Contact wells on a line

(a) A particle on the line has H = −d²/dx² − Σgᵢδ(x − xᵢ) (ħ²/2m = 1), with g = (1, 3, 3/2) at the points 0, 1, 2. Enclose the lowest energy E₀.
(b) As in (a), with g = (3, 3, 3/2).

Bounds are rounded outwards (lower ones down, upper ones up). Gaps and percentages come from the rounded numbers as printed.

(a) At fixed values v on the wells, the least ∫(ψ′² + κ²ψ²) is κv·Mv. A stretch of length L adds coth κL to M's diagonal at both ends and −1/sinh κL between them, and a half-line adds 1. So E₀ ≥ −κ² exactly when κM − diag g ≥ 0, and as no off-diagonal entry is positive it is enough that κ(Mv)ᵢ ≥ gᵢvᵢ for one positive v. Rational e^κ makes M rational.

κ = ln 8 gives (coth, 1/sinh) = (65/63, 16/63) for L = 1. With v = (1, 1, 1),
  (16/9) ln 8 ≥ 1, as (Mv)₁ = 128/63 − 16/63 = 16/9
  (14/9) ln 8 ≥ 3, as (Mv)₂ = −16/63 + 130/63 − 16/63 = 14/9
  (16/9) ln 8 ≥ 3/2, as (Mv)₃ = −16/63 + 128/63 = 16/9
so E₀ ≥ −ln²8 > −4.325.

κ = ln 5 gives (coth, 1/sinh) = (13/12, 5/12) for L = 1. With v = (2, 7, 3),
  (5/4) ln 5 ≥ 2, as (Mv)₁ = 25/6 − 35/12 = 5/4
  (157/12) ln 5 ≥ 21, as (Mv)₂ = −5/6 + 91/6 − 5/4 = 157/12
  (10/3) ln 5 ≥ 9/2, as (Mv)₃ = −35/12 + 25/4 = 10/3
so E₀ ≥ −ln²5 > −2.591.

κ = ln(9/2) gives (coth, 1/sinh) = (85/77, 36/77) for L = 1. Then v = (1, 2, 1) has Mv = (90/77, 268/77, 90/77), and κv·Mv = (90/77 + 536/77 + 90/77) ln(9/2) < 1 + 12 + 3/2 = Σgv². So E₀ ≤ −ln²(9/2) < −2.262.

So −2.591 ≤ E₀ ≤ −2.262, a gap of 13% of |E₀|. Numerically (uncertified) E₀ ≈ −2.5194. On the same scale the lower bounds −4.325 and −2.591 miss it by 72% and 2.8%, and the upper by 10%.

(b) κ = ln 8 gives (coth, 1/sinh) = (65/63, 16/63) for L = 1. With v = (1, 1, 1),
  (16/9) ln 8 ≥ 3, as (Mv)₁ = 128/63 − 16/63 = 16/9
  (14/9) ln 8 ≥ 3, as (Mv)₂ = −16/63 + 130/63 − 16/63 = 14/9
  (16/9) ln 8 ≥ 3/2, as (Mv)₃ = −16/63 + 128/63 = 16/9
so E₀ ≥ −ln²8 > −4.325.

κ = ln 6 gives (coth, 1/sinh) = (37/35, 12/35) for L = 1. With v = (9, 10, 3),
  (528/35) ln 6 ≥ 27, as (Mv)₁ = 648/35 − 24/7 = 528/35
  (596/35) ln 6 ≥ 30, as (Mv)₂ = −108/35 + 148/7 − 36/35 = 596/35
  (96/35) ln 6 ≥ 9/2, as (Mv)₃ = −24/7 + 216/35 = 96/35
so E₀ ≥ −ln²6 > −3.211.

κ = ln(11/2) gives (coth, 1/sinh) = (125/117, 44/117) for L = 1. Then v = (1, 1, 0) has Mv = (22/13, 206/117, −44/117), and κv·Mv = (22/13 + 206/117) ln(11/2) < 3 + 3 = Σgv². So E₀ ≤ −ln²(11/2) < −2.906.

So −3.211 ≤ E₀ ≤ −2.906, a gap of 9.7% of |E₀|. Numerically (uncertified) E₀ ≈ −3.1539. On the same scale the lower bounds −4.325 and −3.211 miss it by 37% and 1.8%, and the upper by 7.9%.